A ring of 24 squares around 1/2 of a flux quantum

· · A · · · ·
B C D · · · ·
E F G H I · ·
J ○ ○ K L M ·
N O P Q R S T
U V W X · · ·

A flux f = 1/2 threads the hole ○, and the lettered unit squares are field-free, with Neumann walls. Bound the lowest eigenvalue λ₁ of the continuum magnetic Laplacian.

Bounds, including those on the difference between two levels, are rounded outwards (lower ones down, upper ones up). Gaps and that difference come from the printed bounds.

For an upper bound, let ψ have constant modulus, and let its phase change only across the strips from the hole to the outside: J of length 1; CF, OV and PW of length 2; ADG and KLM of length 3. They add like resistors, to Σ1/length = 19/6, so λ₁ ≤ π²/(24×19/6) ≤ 0.130.

From below, split ψ into its means on the squares and a remainder, which costs at least π². That gives 1/λ₁ ≤ 1/a + 1/π², where a is the lowest level of the squares' graph Laplacian, with the phase π on NO and UV. Less 0.0406, that matrix has these Gaussian pivots:

square | neighbours | diagonal | pivot
A | D | 0.9594 | 0.959
B | C E | 1.9594 | 1.959
C | B D F | 2.9594 | 2.449
D | A C G | 2.9594 | 1.509
E | B F J | 2.9594 | 2.314
F | C E G | 2.9594 | 1.749
G | D F H | 2.9594 | 1.252
H | G I K | 2.9594 | 2.161
I | H L | 1.9594 | 1.497
J | E N | 1.9594 | 1.083
K | H L Q | 2.9594 | 2.304
L | I K M R | 3.9594 | 2.505
M | L S | 1.9594 | 1.560
N | J O U | 2.9594 | 1.989
O | N P V | 2.9594 | 2.457
P | O Q W | 2.9594 | 2.552
Q | K P R X | 3.9594 | 2.975
R | L Q S | 2.9594 | 1.888
S | M R T | 2.9594 | 1.378
T | S | 0.9594 | 0.234
U | N V | 1.9594 | 1.306
V | O U W | 2.9594 | 1.319
W | P V X | 2.9594 | 1.342
X | Q W | 1.9594 | 0.0018

All 24 are positive, so a > 0.0406 and λ₁ ≥ 0.0404. On Crouzeix–Raviart triangles of diameter h:

h | edges | Liu's bound | linear Ritz | gap/Ritz | time
1 | 160 | 0.0439 | 0.0534 | 18% | 20 ms
1/2 | 608 | 0.0463 | 0.0502 | 7.8% | 30 ms
1/4 | 2368 | 0.0474 | 0.0490 | 3.3% | 50 ms
1/8 | 9344 | 0.04786 | 0.04847 | 1.3% | 0.2 s

Given Liu's bound on a higher level, Lehmann–Goerisch with quartic elements encloses two.

f | graph bound | given | λ₁ | λ₂ | strips' bound
1/16 | 0.000855 | λ₃ ≥ 0.256 | 0.001028 to 0.001029 | 0.1853 to 0.1855 | π²/4864 ≤ 0.00203
1/8 | 0.00339 | λ₃ ≥ 0.265 | 0.004095 to 0.004096 | 0.1727 to 0.1728 | π²/1216 ≤ 0.00812
1/4 | 0.0132 | λ₃ ≥ 0.285 | 0.01603 to 0.01604 | 0.1392 to 0.1393 | π²/304 ≤ 0.0325
3/8 | 0.0285 | λ₃ ≥ 0.298 | 0.03418 to 0.03419 | 0.1057 to 0.1058 | 9π²/1216 ≤ 0.0731
7/16 | 0.0364 | λ₃ ≥ 0.302 | 0.04350 to 0.04351 | 0.09241 to 0.09243 | 49π²/4864 ≤ 0.0995
1/2 | 0.0404 | λ₃ ≥ 0.303 | 0.04815 to 0.04817 | 0.08639 to 0.08641 | π²/76 ≤ 0.130

At f = 1/2 they avoid crossing by 0.0382 to 0.0383, and the lower quartic state has these probabilities, in percent and uncertified:

  ·   · 2.8   ·   ·   ·   ·
1.1 1.8 2.7   ·   ·   ·   ·
0.5 1.5 3.1 5.2 6.5   ·   ·
0.1   ○   ○ 5.9 7.0 8.0   ·
1.3 2.6 4.4 5.8 7.2 8.3 9.0
2.3 3.1 4.4 5.4   ·   ·   ·